Casimir bounds for Ni₉ as a 9-site fragment of the triangular lattice

All 9 sites are Ni²⁺ (s = 1). H = Σ J Sᵢ·Sⱼ over 12 bonds (model values, cm⁻¹):
J = 4 on 1–2, 2–3, 2–4, 3–4, 3–5, 4–5, 5–6, 5–7, 6–7, 6–8, 7–8, 8–9
Bound E₀, the lowest of its 19,683 energies, by splitting H into solvable pieces.

Bounds are rounded outwards (lower ones down, upper ones up). Gaps, the slack and its shares come from the printed numbers.

If H is a sum of pieces, E₀ is at least the sum of their lowest eigenvalues. S(A) sums the spins on the sites A, so S(A)² = Σ s(s+1) + 2Σ Sᵢ·Sⱼ. Two such spins of sizes a and b, coupled to c (written a ⊗ b → c), have S(A)·S(B) = [c(c+1) − a(a+1) − b(b+1)]/2. Images are under the 8 symmetries generated by (6 7), (3 4) and (1 9)(2 8)(3 6)(4 7).

Minimizing each bond, E₀ ≥ −12×4×1×(1 + 1) = −96. That would need S₅·S(3,4,6,7) = −4×2 = −8, below its minimum −5.

A star is a site with some of its neighbours. A linear program shares the couplings among stars:
  2 S₅·S(3,4,6,7) ≥ −2×1×(4 + 1) = −10
  4 S₂·S(1,3,4) ≥ −4×1×(3 + 1) = −16; likewise S₈·S(6,7,9)
  2 S₃·S(4,5) ≥ −2×1×(2 + 1) = −6; likewise S₄·S(3,5), S₆·S(5,7) and S₇·S(5,6)
Pairs in several pieces get their full J: 2×2 = 4 on 3–4, 3–5 (and pairs equivalent by symmetry). So E₀ ≥ −10 − 2×16 − 4×6 = −66. No weights do better: ⟨Sᵢ·Sⱼ⟩ = −2 on 1–2, 8–9; −1 on 2–3, 2–4, 6–8, 7–8; −1.75 on 3–4, 6–7; −1.25 on 3–5, 4–5, 5–6, 5–7 obeys all such inequalities at this energy. But it makes S(3,4,5)² = 6 + 2×(−1.75 − 2×1.25) = −2.5, below its minimum 0.

Adding triangles:
  4 S₂·S(1,3,4) ≥ −4×1×(3 + 1) = −16; likewise S₈·S(6,7,9)
  2 S(3,4,5)² ≥ 0; likewise S(5,6,7)²
Subtract the squares' s(s+1) terms, 12×2 = 24. So E₀ ≥ −2×16 − 24 = −56. Bicliques such as S(2,5)·S(3,4) gain nothing.

S(A)², S(B)² and S(A)·S(B) commute, so mixed pieces are solvable too, bonded or not:
  −0.15 S(3,4)·S(1,6,7,9) + 0.15 S(3,4)² + 0.015 S(1,6,7,9)² is least at 2 ⊗ 4 → 6: −0.15×8 + 0.15×6 + 0.015×20 = 0 [2 images]
  −0.44 S(3,4)·S(1,6,7) + 0.33 S(3,4)² + 0.055 S(1,6,7)² is least at 2 ⊗ 3 → 5: −0.44×6 + 0.33×6 + 0.055×12 = 0 [2 images]
  4 S₅·S(3,4,6,7) + 0.59 S(3,4,6,7)² is least at 1 ⊗ 3 → 2: 4×(−4) + 0.59×12 = −8.92
  −0.03 S₁·S(3,4,9) + 0.005 S(3,4,9)² is least at 1 ⊗ 3 → 4: −0.03×3 + 0.005×12 = −0.03 [2 images]
  4 S₂·S(1,3,4) + 0.665 S(1,3,4)² is least at 1 ⊗ 3 → 2: 4×(−4) + 0.665×12 = −8.02 [2 images]
  −0.74 S₁·S(3,4) + 0.19 S(3,4)² is least at 1 ⊗ 1 → 2: −0.74×1 + 0.19×2 = −0.36 [2 images]
Pairs in several pieces get their full J: 1.33 + 0.03 − 0.03 − 0.15 − 0.44 − 0.74 = 0 on 1–3; 0.11 + 0.03 + 0.01 − 0.15 = 0 on 1–6; 2×0.03 − 2×0.03 = 0 on 1–9; 1.33 + 1.18 + 0.66 + 0.38 + 0.3 + 0.11 + 0.03 + 0.01 = 4 on 3–4; 1.18 − 2×0.15 − 2×0.44 = 0 on 3–6 (and pairs equivalent by symmetry). Subtract the squares' s(s+1) terms, 9.51×2 = 19.02. So E₀ ≥ −8.92 − 2×0.03 − 2×8.02 − 2×0.36 − 19.02 = −44.76.

Any state's mean energy bounds E₀ from above. A collinear state with 2, 5, 8 down frustrates 3–4, 6–7 and gives −10×4 + 2×4 = −32. In a coupled state Sᵢ acts as gᵢS(A) (projection theorem), with g = 1 at first. Joining A to B adds the energy K times the product S(A)·S(B), where K = Σ J gᵢgⱼ over the bonds between them:
  Align S(1,3,4) to 3: g = 1/3, inner bonds 4×1 = 4.
  Align S(6,7,9) to 3: g = 1/3, inner bonds 4×1 = 4.
  S(6,7,9) with S₈, 3 ⊗ 1 → 2: product (6 − 12 − 2)/2 = −4, K = 3×4×(1/3) = 4, energy −16; g scales by (12 − 4)/6 = 4/3 and −1/3.
  S(1,3,4) with S₂, 3 ⊗ 1 → 2: product (6 − 12 − 2)/2 = −4, K = 3×4×(1/3) = 4, energy −16; g scales by (12 − 4)/6 = 4/3 and −1/3.
  S(1,2,3,4) with S(6,7,8,9), 2 ⊗ 2 → 4: product (20 − 6 − 6)/2 = 4, K = 0, energy 0; g scales by 1/2 and 1/2.
  S(1,2,3,4,6,7,8,9) with S₅, 4 ⊗ 1 → 3: product (12 − 20 − 2)/2 = −5, K = 4×4×(2/9) = 32/9, energy −160/9.
So E₀ ≤ 2×4 − 2×16 − 160/9 = −376/9, with S = 3.

method | certified E₀ | relative gap to −43.042
12 bonds | ≥ −96.000 | 123%
+ 35 stars | ≥ −66.000 | 53%
+ 4 triangles | ≥ −56.000 | 30%
+ 2 bicliques | ≥ −56.000 | 30%
11 pieces as above | ≥ −44.760 | 4.0%
best mixed pieces found (0.2 s) | ≥ −44.732 | 3.9%
SDP, ⟨O†O⟩ ≥ 0 for O linear in the spins (13 moments, <0.1 s) | ≥ −64.001 | 49%
SDP, O quadratic (181 moments, 0.1 s) | ≥ −44.223 | 2.7%
collinear | ≤ −32.000 | 26%
coupled | ≤ −41.777 | 2.9%
diagonalization (blocks ≤ 750, 0.4 s) | −43.043 to −43.042 | 0

Uncertified ⟨Sᵢ·Sⱼ⟩, averaged over images, in the ground state (coupled state in brackets): −1.378 (−1.333) on 1–2, −1.286 (−1.333) on 2–3, 1.000 (1.000) on 3–4, −1.215 (−1.111) on 3–5. The last split's slack, −43.042 + 44.76 = 1.718, divides among its pieces by how far their means in that state (from unrounded correlations) exceed their minima:
piece | mean | minimum | share with images
4 S₅·S(3,4,6,7) + 0.59 S(3,4,6,7)² | −8.20 | −8.92 | 42%
−0.44 S(3,4)·S(1,6,7) + 0.33 S(3,4)² + 0.055 S(1,6,7)² | 0.203 | 0 | 24%
−0.15 S(3,4)·S(1,6,7,9) + 0.15 S(3,4)² + 0.015 S(1,6,7,9)² | 0.12 | 0 | 14%
4 S₂·S(1,3,4) + 0.665 S(1,3,4)² | −7.932 | −8.02 | 10%
−0.74 S₁·S(3,4) + 0.19 S(3,4)² | −0.277 | −0.36 | 10%
−0.03 S₁·S(3,4,9) + 0.005 S(3,4,9)² | −0.0254 | −0.03 | 1%
Rounding makes the shares total 101%.

Diagonalization finds S = 3 for the ground state. It puts other total spins, led by 2, above −42.894, so at least 0.148 cm⁻¹ higher.